Zero-point energy of HOK with the exact kinetic energy

In HOK, let ρ₁ and ρ₂ be the vectors from the central O to H and K, in units of 0.956 and 2.223 Å, and θ the angle between them. Put uᵢ = 1/|ρᵢ|, zᵢ = 1 − uᵢ and d = cos θ + 1. With the commonest isotopes and the centre of mass removed, in cm⁻¹,

H = −18.3∇₁² − 0.08755∇₂² − (1.074∇₁ + 0.4618∇₂)² + V₁ + V₂ + (18.3u₁² + 0.08755u₂²)(147d − 35d²) + W,
V₁ = 194000z₁² − 39000z₁³ + 20000z₁⁶,
V₂ = 170000z₂² − 484000z₂³ + 2×10⁸ z₂⁶,
W = 1800z₁z₂.

The potential was fitted to B3LYP/def2-TZVPP gradients near equilibrium, except for the sixth powers, which were added to keep each Vᵢ above most of its quadratic term. The bend had its last coefficient reduced in size, to leave it one minimum. The rounded numbers define H. Bound the lowest of its levels E₀ ≤ E₁ ≤ … with zero angular momentum. All claims are about this model, not about experiment.

Bounds, including any figure marked "at least", are rounded outwards (lower ones down, upper ones up), and the coefficients of inequalities in the safe direction. Gaps and percentages come from the printed bounds.

Three steps lead to a solvable operator below H. The term with the sum of gradients is the central O atom's kinetic energy, which is nonnegative and is dropped. By Sturm's theorem V₁ ≥ 170000z₁² and V₂ ≥ 139000z₂². And completing squares, 1800z₁z₂ ≥ −249z₁² − 3260z₂².

At zero angular momentum ψ depends only on the lengths ρᵢ and on c = cos θ, and on ρ₁ρ₂ψ each −∇ᵢ² acts as −∂²/∂ρᵢ² + uᵢ²L², with L² = −∂_c(1 − c²)∂_c. What is left therefore separates, since both bonds see the same angular operator L² + 147d − 35d². Its lowest levels λ are at least 16.4 and 48.15, as found in Legendre polynomials with the potential among high degrees replaced by its minimum.

Each bond is then a Kratzer problem k(−∂²/∂ρ² + λu²) + Dz², with levels D(1 − g/n²) for g = D/k and n = v + ½ + √(g + λ + ¼), v = 0, 1, …. For O–H, k = 18.3 and D = 170000 − 249 = 169751, so g ≈ 9276.01 and the lowest has n − √g ≈ 0.586399 and an energy of at least 2048.34. For O–K, k = 0.08755 and D = 139000 − 3260 = 135740, so g ≈ 1550430 and the lowest has n − √g ≈ 0.506686 and an energy of at least 110.4. Adding the two bonds' energies at the same λ, for quanta (v₁, v₂, angular), gives E₀ ≥ 2158.74 from (0, 0, 0), E₁ ≥ 2376.24 from (0, 1, 0), E₂ ≥ 2593.22 from (0, 2, 0) and E₃ ≥ 2729.61 from (0, 0, 1) (100 ms).

That bound on E₀ is 306 under the best upper bound below, or 12% of E₀. In the best trial state below (uncertified), the central atom's kinetic energy accounts for 147 of it, the lowered stretching curves for 135 and the cross terms for 3; the other 21 is gained by relaxing the state.

Temple's inequality needs a bound on E₁ above E₀ ≈ 2464.4, and 2376.24 is below it. Call the separable operator H₀. The levels of H₀ + t(H − H₀) rise with t, so a lower bound at one t holds at all larger t, and for H. If at some t a level's Ritz value is under the known bound on the next, Lehmann's method bounds that level and all lower ones from below. Starting from the separable state (0, 2, 0), with 520 functions (24 s):

t | known | Ritz value of the level beneath, at this t | new bounds
0.34 | E₂ ≥ 2593.22 | 2572.8 | E₁ ≥ 2572.7

Now take ρ₁^100.3 exp(−100ρ₁) ρ₂^754.1 exp(−752ρ₂) (1 − cos θ)^16 times a polynomial in ρ₁, ρ₂ and cos θ. All integrals are rational multiples of its norm (3.1 s). The Ritz energy ε is an upper bound, and with E₁ ≥ 2572.7 and the variance σ², Temple's lower bound is ε − σ²/(2572.7 − ε), provided that the denominator is positive.

degree | functions | ε | σ² | Temple's bound | gap/E₀
0 | 1 | 2471 | 20080 | 2273 | 8.0%
2 | 10 | 2465 | 1592 | 2450 | 0.61%
4 | 35 | 2464.42 | 44.76 | 2463.99 | 0.017%
6 | 84 | 2464.4043 | 1.026 | 2464.3947 | 0.00039%
8 | 165 | 2464.40404 | 0.04689 | 2464.40360 | 1.8×10⁻⁵%
10 | 286 | 2464.40404 | 0.01037 | 2464.40393 | 4.5×10⁻⁶%

So 2464.40393 ≤ E₀ ≤ 2464.40404 for HOK. The harmonic frequencies of this H are 3886.0, 442.6, 334.9 and 334.9, and half their sum, 2499.2, is too high by at least 34. The best state has ⟨z₁⟩ = 0.0130, ⟨z₂⟩ = 0.00404 and ⟨d⟩ = 0.064, uncertified.

Gaps and ratios use the printed bounds unless stated. Intermediate decimals and uncertified values are each rounded from full precision. The final lower bound is the row of degree 10.